# A lower bound from local energies: 5 electrons in 5 orbitals of H₃C···F···CH₂OH with F 1.37 Å from C2 and 3.51 Å from C6

The reacting complex H₃C···F···CH₂OH, with F 1.37 Å from C2 and 3.51 Å from C6, in a straight line. Bond lengths in Å: C2–H3 1.08. We keep 5 electrons in 5 atom-centred combinations of ROHF/cc-pVDZ orbitals of the doublet, and freeze the other 30. They are 1 = sp(F→C2), 2 = sp(C2→F), 3 = sp(C2→H3), 4 = s(H3), 5 = sp(C6). Only the Coulomb integrals (pp|qq) and the larger exchange integrals (pq|pq) are kept, and the mean field of the others is included in h. Off-diagonal elements of h that are smaller than 30 millihartree are dropped.

H = Σ h_pq E_pq + ½ Σ (pq|rs) (E_pq E_rs − δ_qr E_ps), where E_pq = a†_p↑ a_q↑ + a†_p↓ a_q↓. It is defined by these rounded integrals, in units of 10 millihartree, with h_pq = h_qp and (pq|rs) = (qp|rs) = (rs|pq). Any others are zero.
h11 = −260, h22 = −209, h33 = −205, h44 = −160, h55 = −90, h12 = −47, h13 = −7, h14 = −3, h23 = −4, h24 = −4, h34 = −40
(11|11) = 117, (11|22) = 54, (11|33) = 40, (11|44) = 28, (11|55) = 16, (22|22) = 73, (22|33) = 63, (22|44) = 37, (22|55) = 12, (33|33) = 81, (33|44) = 50, (33|55) = 11, (44|44) = 80, (44|55) = 10, (55|55) = 58
(23|23) = 6

Proved bounds are rounded outwards, and the gaps between them come from the printed numbers. Means, estimates and other approximate numbers below are rounded one at a time, so a list of them can miss its exact total in the last digit, and one that shows as zero may just be small. The bounds and gains that are used to compare choices come from unrounded coefficients, so a proof with rounded ones can differ from them. Choices that are combined are tuned again together, so their gains do not simply add.

The aim is to bound the lowest energy E with three up and two down electrons from below, using only a guess at the sizes of the ground state's amplitudes.

## A trial state

For an upper bound use a Gutzwiller state ψ. Start from the determinant with these molecular orbitals, given as unnormalized combinations of orbitals 1 to 5:
two electrons in each of (50, 26, 0, −1, 0) and (0, 1, 47, 50, 0)
one up electron in (0, 0, 0, 0, 1)
Expand it in occupations of the original orbitals, and multiply each term by g_p for every doubly occupied p, with g = (0.7, 1, 1, 0.7, 0.8).
Let z1 be the number of electrons in orbital 1 minus one, m1 its up electrons minus its down electrons, and so on. Summing exactly over the determinants of ψ gives, after rounding,
⟨z⟩ ≈ (0.38, −0.38, 0.10, −0.10, 0.00)
⟨z²⟩ ≈ (0.51, 0.51, 0.42, 0.42, 0.00)
The off-diagonal elements of h contribute −164.429 to its energy and the rest of H −593.903, both rounded up, so E ≤ −758.33.

## One square for each pair of determinants

Choose any positive number u_I for each determinant I. If H connects I and J by the element t, take the vector v = u_J |I⟩ ± u_I |J⟩, with the sign of t. The nonnegative operator |t| v v†/(u_I u_J) has that same element, and has |t| u_J/u_I and |t| u_I/u_J on its diagonal. Subtracting one of these for every such pair leaves a diagonal operator, with the values
e_I = H_II − Σ_J |H_IJ| u_J/u_I, summed over J ≠ I.
So E is at least the lowest of these local energies, which is Barta's inequality. The off-diagonal elements of H are the h_pq, for an electron that moves between p and q, and the exchange integrals (pq|pq), for two opposite spins that change places or a pair that moves. Measure the local energies from −619, the lowest H_II, and write a determinant by what each orbital holds.

Taking every u = 1 gives Gershgorin's bound.

The lowest local energies are those of these determinants, and of any with the same sum:
|20↑↓↑⟩: 0 − 2·47 − 2·40 − 2·4 − 7 − 3 = −192
|↑↓↓↑↑⟩: 10 − 2·47 − 2·40 − 2·7 − 2·4 = −186
|2020↑⟩: 11 − 2·47 − 2·40 − 2·4 − 6 − 2·3 = −183
So E ≥ −619 − 192 = −811. The mean local energy, weighted by u², is about −54.92.
That mean is the energy of u itself when the signs are ignored, so no choice of u can give a bound above it.

## Improving the guess

Raising u for a determinant raises its own local energy and lowers its neighbours'. So u should grow where the local energy is lowest. Take u to be a product of factors g^f, like a Jastrow factor, where each f is a simple function of the occupations. These are the families to try:
- each orbital's charge: z1, z2, z3, z4, z5
- Gutzwiller factors: z1², z2², z3², z4², z5²
- each orbital's spin: m1, m2, m3, m4, m5
- spins across the strong hops: m1 m2, m3 m4
- charges across the strong hops: z1 z2, z3 z4
- both ends of a strong hop charged: z1² z2², z3² z4²
- other pairs of charges: z1 z3, z1 z4, z1 z5, z2 z3, z2 z4
- other coupled spins: m1 m3, m1 m4, m2 m3, m2 m4
A family is promising if it accounts for much of the variation in the local energy. So each round shows the share of its variance, weighted by u², that a least-squares fit gains from the family. But the bound depends only on the lowest local energies, so a family helps only if it tells those determinants from their neighbours. The last column is the lowest local energy with that family added, when all the g are tuned to make it highest (computed, not proved). We take the best by that column, for up to four rounds. After each choice we tune the g with a preference for values near 1, round them, and then adjust them in steps of 0.01 to raise the bound. That preference, as well as the rounding, can leave the bound below the value in the table.

## Round 1

| family | share of the variance | lowest local energy |
| --- | --- | --- |
| each orbital's charge | 33% | −186.2 |
| Gutzwiller factors | 22% | −184.2 |
| each orbital's spin | 4% | −192.0 |
| spins across the strong hops | 23% | −184.4 |
| charges across the strong hops | 20% | −184.9 |
| both ends of a strong hop charged | 1% | −184.8 |
| other pairs of charges | 33% | −184.3 |
| other coupled spins | 3% | −184.7 |

Take Gutzwiller factors. Tuning, rounding and adjusting the g gives
u = 0.84^(z1²) · 1.24^(z2²) · 0.9^(z3²) · 1.05^(z4²)

The lowest local energies are those of these determinants, and of any with the same sum, where the ratios are shown rounded:
|20↑↓↑⟩: 0 − 94·0.9601 − 80·0.9450 − 7·1.0714 − 3·1.2500 − 4·0.8468 − 4·0.7258 ≈ −183.39
|↑↓↓↑↑⟩: 10 − 94·1.0416 − 80·0.9450 − 14·0.7560 − 8·1.3020 ≈ −184.51
|2020↑⟩: 11 − 94·0.96006 − 80·1.05820 − 8·0.89606 − 6·1.13379 − 6·1.00000 ≈ −183.87
So E ≥ −619 − 184.52 = −803.52. The mean local energy, weighted by u², is about −54.32.

## Round 2

| family | share of the variance | lowest local energy |
| --- | --- | --- |
| each orbital's charge | 30% | −162.5 |
| each orbital's spin | 3% | −184.2 |
| spins across the strong hops | 20% | −177.4 |
| charges across the strong hops | 25% | −174.6 |
| both ends of a strong hop charged | 3% | −171.5 |
| other pairs of charges | 27% | −168.7 |
| other coupled spins | 7% | −175.2 |

Take each orbital's charge. Tuning, rounding and adjusting the g gives
u = 0.78^(z1²) · 1.09^(z2²) · 0.88^(z3²) · 0.97^(z4²) · 1.21^(z1) · 0.85^(z2) · 1.07^(z3) · 0.91^(z4)

The lowest local energies are those of these determinants, and of any with the same sum, where the ratios are shown rounded:
|20↑↓↑⟩: 0 − 94·0.82625 − 40·1.00368 − 40·0.72596 − 7·0.99767 − 4·0.83123 − 3·0.93526 − 4·0.64134 ≈ −162.53
|2020↑⟩: 11 − 80·0.9963 − 94·0.8263 − 8·0.8282 − 6·0.9940 − 6·0.6311 ≈ −162.75
|2002↑⟩: 50 − 80·1.37749 − 94·0.82625 − 14·1.28831 − 8·0.88344 ≈ −162.97
So E ≥ −619 − 162.98 = −781.98. The mean local energy, weighted by u², is about −65.09.

## Round 3

| family | share of the variance | lowest local energy |
| --- | --- | --- |
| each orbital's spin | 3% | −162.5 |
| spins across the strong hops | 25% | −156.1 |
| charges across the strong hops | 36% | −154.2 |
| both ends of a strong hop charged | 7% | −151.1 |
| other pairs of charges | 38% | −152.2 |
| other coupled spins | 10% | −154.1 |

Take both ends of a strong hop charged. Tuning, rounding and adjusting the g gives
u = 0.46^(z1²) · 0.56^(z2²) · 0.57^(z3²) · 0.46^(z4²) · 1.31^(z1) · 0.9^(z2) · 1.01^(z3) · 0.84^(z4) · 3.29^(z1² z2²) · 3.29^(z3² z4²)

The lowest local energies are those of these determinants, and of any with the same sum, where the ratios are shown rounded:
|↑↓↓↑↑⟩: 10 − 47·1.2336 − 40·1.0372 − 40·0.7174 − 47·0.5823 − 7·0.3401 − 7·0.2022 − 4·0.2760 − 4·0.2404 ≈ −151.39
|2↑↓0↑⟩: 18 − 40·1.03056 − 47·0.83638 − 7·3.14313 − 6·3.03035 − 4·3.87734 − 4·3.73820 − 4·3.07876 − 6·1.00000 ≈ −151.49
|0202↑⟩: 136 − 94·1.7175 − 80·1.3938 − 6·1.2594 − 6·0.6809 − 8·0.3248 ≈ −151.19
So E ≥ −619 − 151.5 = −770.5. The mean local energy, weighted by u², is about −82.58.

## Round 4

| family | share of the variance | lowest local energy |
| --- | --- | --- |
| each orbital's spin | 7% | −151.1 |
| spins across the strong hops | 35% | −150.2 |
| charges across the strong hops | 39% | −148.2 |
| other pairs of charges | 40% | −145.7 |
| other coupled spins | 17% | −148.8 |

Take other pairs of charges. Tuning, rounding and adjusting the g gives
u = 0.59^(z1²) · 0.66^(z2²) · 0.67^(z3²) · 0.59^(z4²) · 1.42^(z1) · 0.92^(z2) · 0.93^(z3) · 0.83^(z4) · 2.1^(z1² z2²) · 2.11^(z3² z4²) · 1.94^(z1 z3) · 2.01^(z1 z4) · 1.78^(z2 z3) · 1.93^(z2 z4)

The lowest local energies are those of these determinants, and of any with the same sum, where the ratios are shown rounded:
|20↑↓↑⟩: 0 − 94·0.7923 − 40·0.9780 − 40·0.7113 − 7·0.1990 − 4·0.2465 − 4·0.2347 − 3·0.1442 ≈ −145.80
|↑↓↓↑↑⟩: 10 − 47·1.262 − 40·0.935 − 40·0.744 − 47·0.530 − 7·0.311 − 7·0.133 − 4·0.224 − 4·0.182 ≈ −146.12
|2002↑⟩: 50 − 80·1.406 − 94·0.829 − 14·0.203 − 8·0.347 ≈ −146.02
So E ≥ −619 − 146.12 = −765.12. The mean local energy, weighted by u², is about −86.38.

## Where the slack is

The bound is about 6.79 below the upper bound. In ψ the squares account for 5.28 of that, and local energies above the lowest for 1.51. A perfect u would give about −761.79 (computed, not proved), which is the lowest energy if every off-diagonal element of H is made negative. The rest of the way to E is the price of ignoring the signs, which can't all be favourable around every loop of moves.

## Result

So −765.12 ≤ E ≤ −758.33 is proved for this Hamiltonian. The window is 6.79 wide (about 68 millihartree). Diagonalizing in floating point gives E ≈ −758.54, which isn't part of the proof.

# The same method for 5 electrons in 5 orbitals of H₃C···F···CH₂OH with F 1.56 Å from C2 and 2.02 Å from C6

The reacting complex H₃C···F···CH₂OH, with F 1.56 Å from C2 and 2.02 Å from C6, in a straight line. Bond lengths in Å: C2–H3 1.08. We keep 5 electrons in 5 atom-centred combinations of ROHF/cc-pVDZ orbitals of the doublet, and freeze the other 30. They are 1 = sp(F→C2), 2 = sp(C2→F), 3 = sp(C2→H3), 4 = s(H3), 5 = sp(C6). Only the Coulomb integrals (pp|qq) and the larger exchange integrals (pq|pq) are kept, and the mean field of the others is included in h. Off-diagonal elements of h that are smaller than 30 millihartree are dropped.

H = Σ h_pq E_pq + ½ Σ (pq|rs) (E_pq E_rs − δ_qr E_ps), where E_pq = a†_p↑ a_q↑ + a†_p↓ a_q↓. It is defined by these rounded integrals, in units of 10 millihartree, with h_pq = h_qp and (pq|rs) = (qp|rs) = (rs|pq). Any others are zero.
h11 = −246, h22 = −205, h33 = −205, h44 = −161, h55 = −115, h12 = −31, h13 = −6, h14 = −3, h15 = 11, h23 = −5, h34 = −40
(11|11) = 108, (11|22) = 47, (11|33) = 35, (11|44) = 25, (11|55) = 29, (22|22) = 70, (22|33) = 62, (22|44) = 37, (22|55) = 18, (33|33) = 81, (33|44) = 50, (33|55) = 16, (44|44) = 80, (44|55) = 14, (55|55) = 61
(23|23) = 6

The aim is to bound the lowest energy E with three up and two down electrons from below, using only a guess at the sizes of the ground state's amplitudes.

## A trial state

For an upper bound use a Gutzwiller state ψ. Start from the determinant with these molecular orbitals, given as unnormalized combinations of orbitals 1 to 5:
two electrons in each of (20, 12, 0, −1, −5) and (0, 0, 19, 20, 0)
one up electron in (2, 5, 0, 0, 20)
Expand it in occupations of the original orbitals, and multiply each term by g_p for every doubly occupied p, with g = (0.8, 0.7, 1, 0.7, 0.45).
Summing exactly over the determinants of ψ gives, after rounding,
⟨z⟩ ≈ (0.38, −0.37, 0.11, −0.10, −0.01)
⟨z²⟩ ≈ (0.48, 0.48, 0.42, 0.42, 0.03)
The off-diagonal elements of h contribute −136.95 to its energy and the rest of H −587.35, both rounded up, so E ≤ −724.30.

## One square for each pair of determinants

The off-diagonal elements of H are the h_pq, for an electron that moves between p and q, and the exchange integrals (pq|pq), for two opposite spins that change places or a pair that moves. Measure the local energies from −607, the lowest H_II, and write a determinant by what each orbital holds.

Taking every u = 1 gives Gershgorin's bound.

The lowest local energies are those of these determinants, and of any with the same sum:
|20↑↓↑⟩: 0 − 2·40 − 2·31 − 11 − 6 − 5 − 3 = −167
|↓↑↑↓↑⟩: 2 − 2·40 − 2·31 − 2·11 − 2·6 = −174
|↓↑↓↑↑⟩: 8 − 2·40 − 2·31 − 2·11 − 2·5 − 2·3 − 6 = −178
So E ≥ −607 − 178 = −785. The mean local energy, weighted by u², is about −55.72.

## Improving the guess

Take u to be a product of factors g^f, like a Jastrow factor, where each f is a simple function of the occupations. These are the families to try:
- each orbital's charge: z1, z2, z3, z4, z5
- Gutzwiller factors: z1², z2², z3², z4², z5²
- each orbital's spin: m1, m2, m3, m4, m5
- spins across the strong hops: m1 m2, m3 m4
- charges across the strong hops: z1 z2, z3 z4
- both ends of a strong hop charged: z1² z2², z3² z4²
- other pairs of charges: z1 z3, z1 z4, z1 z5, z2 z3, z2 z4
- other coupled spins: m1 m3, m1 m4, m1 m5, m2 m3
The last column is the lowest local energy with that family added, when all the g are tuned to make it highest (computed, not proved).

## Round 1

| family | share of the variance | lowest local energy |
| --- | --- | --- |
| each orbital's charge | 32% | −178.0 |
| Gutzwiller factors | 22% | −161.3 |
| each orbital's spin | 2% | −160.1 |
| spins across the strong hops | 20% | −170.5 |
| charges across the strong hops | 18% | −173.1 |
| both ends of a strong hop charged | 3% | −172.7 |
| other pairs of charges | 34% | −164.5 |
| other coupled spins | 2% | −164.8 |

Take each orbital's spin. Tuning, rounding and adjusting the g gives
u = 0.81^(m1) · 0.85^(m2) · 0.81^(m3) · 0.81^(m4) · 2.25^(m5)

The lowest local energies are those of these determinants, and of any with the same sum, where the ratios are shown rounded:
|20↑↓↑⟩: 0 − 89·1.0000 − 36·1.0494 − 31·0.9529 − 11·0.3600 ≈ −160.28
|↑↓↑↓↑⟩: 8 − 86·1.0000 − 72·1.0494 − 6·1.1012 ≈ −160.16
|↑↑↓↑↓⟩: 8 − 92·1.000 − 22·2.778 − 10·0.953 − 6·0.908 ≈ −160.09
So E ≥ −607 − 160.28 = −767.28. The mean local energy, weighted by u², is about −68.13.

## Round 2

| family | share of the variance | lowest local energy |
| --- | --- | --- |
| each orbital's charge | 31% | −160.0 |
| Gutzwiller factors | 16% | −157.9 |
| spins across the strong hops | 29% | −159.2 |
| charges across the strong hops | 23% | −159.3 |
| both ends of a strong hop charged | 1% | −159.3 |
| other pairs of charges | 50% | −154.1 |
| other coupled spins | 8% | −157.4 |

Take other pairs of charges. Tuning, rounding and adjusting the g gives
u = 0.83^(m1) · 0.85^(m2) · 0.78^(m3) · 0.78^(m4) · 2.39^(m5) · 1.59^(z1 z3) · 1.72^(z1 z4) · 1.04^(z1 z5) · 1.72^(z2 z3) · 1.89^(z2 z4)

The lowest local energies are those of these determinants, and of any with the same sum, where the ratios are shown rounded:
|20↑↓↑⟩: 0 − 40·1.01579 − 40·0.98446 − 31·1.02410 − 31·0.97647 − 11·0.34728 − 6·0.61866 − 5·0.68537 − 3·0.49723 ≈ −154.48
|↑20↑↓⟩: 17 − 11·4.4023 − 40·0.9101 − 31·1.1078 − 11·1.7414 − 6·1.6164 − 5·1.8744 − 5·1.5784 − 6·1.0000 ≈ −154.29
|2200↑⟩: 50 − 6·9.03 − 6·5.01 − 5·5.63 − 6·4.42 − 5·4.74 − 3·5.50 − 3·4.86 − 11·0.95 ≈ −154.14
So E ≥ −607 − 154.48 = −761.48. The mean local energy, weighted by u², is about −85.64.

## Round 3

| family | share of the variance | lowest local energy |
| --- | --- | --- |
| each orbital's charge | 38% | −152.1 |
| Gutzwiller factors | 6% | −141.0 |
| spins across the strong hops | 35% | −141.9 |
| charges across the strong hops | 3% | −142.9 |
| both ends of a strong hop charged | 2% | −143.5 |
| other coupled spins | 20% | −151.4 |

Take Gutzwiller factors. Tuning, rounding and adjusting the g gives
u = 0.79^(m1) · 0.82^(m2) · 0.81^(m3) · 0.81^(m4) · 2.4^(m5) · 1.55^(z1 z3) · 1.63^(z1 z4) · 0.74^(z1 z5) · 1.63^(z2 z3) · 1.92^(z2 z4) · 1.03^(z1²) · 0.97^(z2²) · 0.96^(z3²) · 0.9^(z4²) · 0.55^(z5²)

The lowest local energies are those of these determinants, and of any with the same sum, where the ratios are shown rounded:
|20↓↑↑⟩: 0 − 40·0.9678 − 31·1.0389 − 40·0.7714 − 31·0.9643 − 6·0.5863 − 5·0.6307 − 11·0.1758 − 3·0.4439 ≈ −141.60
|20↑↓↑⟩: 0 − 40·0.9678 − 31·1.0389 − 40·0.7714 − 31·0.9643 − 6·0.5577 − 5·0.6464 − 11·0.1758 − 3·0.4666 ≈ −141.58
|2↑↓↑0⟩: 15 − 11·3.9684 − 40·0.9086 − 40·0.8216 − 31·0.6714 − 6·0.9758 − 11·0.4300 − 5·0.8747 − 6·0.7072 − 3·0.6306 − 5·0.3641 ≈ −141.59
So E ≥ −607 − 141.61 = −748.61. The mean local energy, weighted by u², is about −89.12.

## Round 4

| family | share of the variance | lowest local energy |
| --- | --- | --- |
| each orbital's charge | 42% | −127.5 |
| spins across the strong hops | 34% | −136.6 |
| charges across the strong hops | 0% | −141.0 |
| both ends of a strong hop charged | 1% | −136.5 |
| other coupled spins | 33% | −137.6 |

Take each orbital's charge. Tuning, rounding and adjusting the g gives
u = 0.81^(m1) · 0.84^(m2) · 0.82^(m3) · 0.82^(m4) · 2.14^(m5) · 1.46^(z1 z3) · 1.61^(z1 z4) · 0.71^(z1 z5) · 1.76^(z2 z3) · 2.08^(z2 z4) · 0.8^(z1²) · 0.93^(z2²) · 1.02^(z3²) · 0.82^(z4²) · 0.46^(z5²) · 1.49^(z1) · 0.91^(z2) · 0.9^(z3) · 0.79^(z4) · 1.03^(z5)

The lowest local energies are those of these determinants, and of any with the same sum, where the ratios are shown rounded:
|20↑↓↑⟩: 0 − 40·1.02119 − 40·0.68505 − 31·0.85129 − 31·0.79157 − 5·0.77809 − 6·0.43224 − 11·0.15045 − 3·0.26450 ≈ −128.11
|↑↓↑↓↑⟩: 8 − 31·1.2633 − 40·0.9529 − 40·0.7342 − 31·0.4712 − 6·1.0494 − 5·0.5583 − 5·0.5461 − 3·0.7780 − 3·0.2187 ≈ −128.06
|2020↑⟩: 9 − 80·0.9792 − 31·0.7943 − 31·0.7386 − 5·0.6328 − 5·0.6030 − 11·0.1659 − 3·0.4338 − 3·0.4233 − 6·0.1109 ≈ −128.10
So E ≥ −607 − 128.12 = −735.12. The mean local energy, weighted by u², is about −100.89.

## Where the slack is

The bound is about 10.82 below the upper bound. In ψ the squares account for 8.93 of that, and local energies above the lowest for 1.88. Rounding accounts for the remaining 0.01. A perfect u would make all the local energies equal, and give about −726.79 (computed, not proved), which is the lowest energy if every off-diagonal element of H is made negative. The rest of the way to E is the price of ignoring the signs, which can't all be favourable around every loop of moves.

## Result

So −735.12 ≤ E ≤ −724.30 is proved for this Hamiltonian. The window is 10.82 wide (about 108 millihartree). Diagonalizing in floating point gives E ≈ −724.58, which isn't part of the proof.

# The same method for 5 electrons in 5 orbitals of H₃C···F···CH₂OH with F 2.53 Å from C2 and 1.43 Å from C6

The reacting complex H₃C···F···CH₂OH, with F 2.53 Å from C2 and 1.43 Å from C6, in a straight line. Bond lengths in Å: C2–H3 1.08. We keep 5 electrons in 5 atom-centred combinations of ROHF/cc-pVDZ orbitals of the doublet, and freeze the other 30. They are 1 = sp(F→C6), 2 = sp(C6→F), 3 = sp(C2→H3), 4 = s(H3), 5 = sp(C2). Only the Coulomb integrals (pp|qq) and the larger exchange integrals (pq|pq) are kept, and the mean field of the others is included in h. Off-diagonal elements of h that are smaller than 30 millihartree are dropped.

H = Σ h_pq E_pq + ½ Σ (pq|rs) (E_pq E_rs − δ_qr E_ps), where E_pq = a†_p↑ a_q↑ + a†_p↓ a_q↓. It is defined by these rounded integrals, in units of 10 millihartree, with h_pq = h_qp and (pq|rs) = (qp|rs) = (rs|pq). Any others are zero.
h11 = −228, h22 = −136, h33 = −185, h44 = −150, h55 = −173, h12 = −43, h15 = 5, h34 = −40, h35 = −4
(11|11) = 112, (11|22) = 52, (11|33) = 19, (11|44) = 16, (11|55) = 23, (22|22) = 72, (22|33) = 14, (22|44) = 12, (22|55) = 16, (33|33) = 80, (33|44) = 50, (33|55) = 57, (44|44) = 80, (44|55) = 36, (55|55) = 60
(35|35) = 6

The aim is to bound the lowest energy E with three up and two down electrons from below, using only a guess at the sizes of the ground state's amplitudes.

## A trial state

For an upper bound use a Gutzwiller state ψ. Start from the determinant with these molecular orbitals, given as unnormalized combinations of orbitals 1 to 5:
two electrons in each of (20, 12, 0, 0, −1) and (0, 0, 19, 20, 2)
one up electron in (0, 1, 0, −1, 20)
Expand it in occupations of the original orbitals, and multiply each term by g_p for every doubly occupied p, with g = (0.85, 0.8, 1, 0.7, 1).
Summing exactly over the determinants of ψ gives, after rounding,
⟨z⟩ ≈ (0.42, −0.42, 0.10, −0.10, 0.01)
⟨z²⟩ ≈ (0.53, 0.53, 0.42, 0.42, 0.01)
The off-diagonal elements of h contribute −156.207 to its energy and the rest of H −570.657, both rounded up, so E ≤ −726.86.

## One square for each pair of determinants

The off-diagonal elements of H are the h_pq, for an electron that moves between p and q, and the exchange integrals (pq|pq), for two opposite spins that change places or a pair that moves. Measure the local energies from −599, the lowest H_II, and write a determinant by what each orbital holds.

Taking every u = 1 gives Gershgorin's bound.

The lowest local energies are those of these determinants, and of any with the same sum:
|20↑↓↑⟩: 0 − 2·43 − 2·40 − 5 = −171
|20↓↑↑⟩: 6 − 2·43 − 2·40 − 2·4 − 6 − 5 = −179
|↓↑↓↑↑⟩: 22 − 2·43 − 2·40 − 2·5 − 2·4 − 6 = −168
So E ≥ −599 − 179 = −778. The mean local energy, weighted by u², is about −31.40.

## Improving the guess

Take u to be a product of factors g^f, like a Jastrow factor, where each f is a simple function of the occupations. These are the families to try:
- each orbital's charge: z1, z2, z3, z4, z5
- Gutzwiller factors: z1², z2², z3², z4², z5²
- each orbital's spin: m1, m2, m3, m4, m5
- spins across the strong hops: m1 m2, m3 m4
- charges across the strong hops: z1 z2, z3 z4
- both ends of a strong hop charged: z1² z2², z3² z4²
- other pairs of charges: z1 z3, z1 z4, z1 z5, z3 z5, z4 z5
- other coupled spins: m1 m5, m3 m5
The last column is the lowest local energy with that family added, when all the g are tuned to make it highest (computed, not proved).

## Round 1

| family | share of the variance | lowest local energy |
| --- | --- | --- |
| each orbital's charge | 23% | −168.7 |
| Gutzwiller factors | 15% | −152.3 |
| each orbital's spin | 0% | −166.2 |
| spins across the strong hops | 21% | −161.0 |
| charges across the strong hops | 34% | −162.3 |
| both ends of a strong hop charged | 2% | −162.3 |
| other pairs of charges | 45% | −173.0 |
| other coupled spins | 0% | −174.9 |

Take Gutzwiller factors. Tuning, rounding and adjusting the g gives
u = 1.22^(z1²) · 0.88^(z2²) · 1.08^(z3²) · 0.8^(z4²) · 0.26^(z5²)

The lowest local energies are those of these determinants, and of any with the same sum, where the ratios are shown rounded:
|2020↑⟩: 22 − 80·1.15741 − 86·0.93145 − 5·0.21311 − 4·0.24074 ≈ −152.73
|202↑0⟩: 23 − 86·0.931446 − 10·3.152585 − 40·0.740741 − 8·3.561254 − 6·1.000000 ≈ −152.75
|2↑200⟩: 37 − 80·1.1574 − 10·3.1526 − 43·0.7213 − 8·3.5613 − 6·1.0000 ≈ −152.62
So E ≥ −599 − 152.75 = −751.75. The mean local energy, weighted by u², is about −30.71.

## Round 2

| family | share of the variance | lowest local energy |
| --- | --- | --- |
| each orbital's charge | 24% | −134.5 |
| each orbital's spin | 1% | −149.1 |
| spins across the strong hops | 17% | −149.9 |
| charges across the strong hops | 43% | −150.9 |
| both ends of a strong hop charged | 9% | −150.5 |
| other pairs of charges | 43% | −150.7 |
| other coupled spins | 0% | −151.0 |

Take each orbital's charge. Tuning, rounding and adjusting the g gives
u = 0.97^(z1²) · 0.84^(z2²) · 1.07^(z3²) · 0.76^(z4²) · 0.35^(z5²) · 1.14^(z1) · 0.7^(z2) · 1.09^(z3) · 0.98^(z4) · 1.16^(z5)

The lowest local energies are those of these determinants, and of any with the same sum, where the ratios are shown rounded:
|20↓↑↑⟩: 6 − 86·0.7536 − 40·0.9045 − 40·0.7311 − 6·1.0000 − 5·0.3672 − 4·0.3986 − 4·0.3519 ≈ −135.07
|↓↑20↑⟩: 37 − 80·1.1056 − 43·1.3270 − 43·0.5003 − 5·0.3455 − 5·0.3336 − 4·0.3481 ≈ −134.81
|02↑02⟩: 128 − 86·1.9987 − 40·1.2658 − 10·2.8947 − 4·2.8727 ≈ −134.96
So E ≥ −599 − 135.08 = −734.08. The mean local energy, weighted by u², is about −43.10.

## Round 3

| family | share of the variance | lowest local energy |
| --- | --- | --- |
| each orbital's spin | 2% | −130.2 |
| spins across the strong hops | 18% | −130.9 |
| charges across the strong hops | 48% | −132.1 |
| both ends of a strong hop charged | 12% | −131.4 |
| other pairs of charges | 49% | −131.3 |
| other coupled spins | 0% | −133.0 |

Take each orbital's spin. Tuning, rounding and adjusting the g gives
u = 0.92^(z1²) · 0.89^(z2²) · 1.04^(z3²) · 0.8^(z4²) · 0.64^(z5²) · 1.19^(z1) · 0.72^(z2) · 1.04^(z3) · 0.92^(z4) · 1.23^(z5) · 0.83^(m1) · 0.84^(m2) · 0.83^(m3) · 0.81^(m4) · 2.18^(m5)

The lowest local energies are those of these determinants, and of any with the same sum, where the ratios are shown rounded:
|20↓↑↑⟩: 6 − 40·0.9637 − 43·0.7478 − 43·0.7301 − 40·0.7542 − 5·0.2738 − 4·0.2997 − 6·0.1450 − 4·0.2143 ≈ −130.56
|2002↑⟩: 44 − 40·1.392 − 40·1.326 − 43·0.748 − 43·0.730 − 5·0.274 − 4·0.198 ≈ −130.44
|020↑2⟩: 123 − 43·2.0429 − 43·1.9945 − 40·0.8910 − 5·4.3157 − 4·3.3365 − 6·0.7149 − 5·0.6256 − 4·0.4837 ≈ −130.52
So E ≥ −599 − 130.57 = −729.57. The mean local energy, weighted by u², is about −51.62.

## Round 4

| family | share of the variance | lowest local energy |
| --- | --- | --- |
| spins across the strong hops | 27% | −129.4 |
| charges across the strong hops | 60% | −129.0 |
| both ends of a strong hop charged | 18% | −129.1 |
| other pairs of charges | 60% | −128.6 |
| other coupled spins | 0% | −130.2 |

Take other pairs of charges. Tuning, rounding and adjusting the g gives
u = 0.98^(z1²) · 0.83^(z2²) · 0.93^(z3²) · 0.89^(z4²) · 0.44^(z5²) · 1.27^(z1) · 0.77^(z2) · 0.88^(z4) · 1.13^(z5) · 0.82^(m1) · 0.83^(m2) · 0.81^(m3) · 0.79^(m4) · 2.35^(m5) · 1.47^(z1 z3) · 1.48^(z1 z4) · 1.3^(z1 z5) · 0.8^(z3 z5) · 0.98^(z4 z5)

The lowest local energies are those of these determinants, and of any with the same sum, where the ratios are shown rounded:
|↑↓0↑2⟩: 29 − 43·1.2009 − 40·0.9102 − 43·0.5645 − 4·5.0195 − 5·3.9041 − 6·0.7831 − 4·0.5963 ≈ −130.00
|2↑↑↓0⟩: 34 − 40·1.1162 − 5·7.6876 − 43·0.6595 − 4·6.1280 − 40·0.5839 − 5·0.9360 ≈ −129.99
|2002↑⟩: 44 − 40·1.39816 − 40·1.32997 − 43·0.74938 − 43·0.73143 − 5·0.16961 − 4·0.16652 ≈ −130.31
So E ≥ −599 − 130.32 = −729.32. The mean local energy, weighted by u², is about −71.26.

## Where the slack is

The bound is about 2.46 below the upper bound. In ψ the squares account for 0.93 of that, and local energies above the lowest for 1.52. Rounding accounts for the remaining 0.01. A perfect u would make all the local energies equal, and give about −727.24 (computed, not proved), which is the lowest energy if every off-diagonal element of H is made negative. The rest of the way to E is the price of ignoring the signs, which can't all be favourable around every loop of moves.

## Result

So −729.32 ≤ E ≤ −726.86 is proved for this Hamiltonian. The window is 2.46 wide (about 25 millihartree). Diagonalizing in floating point gives E ≈ −727.14, which isn't part of the proof.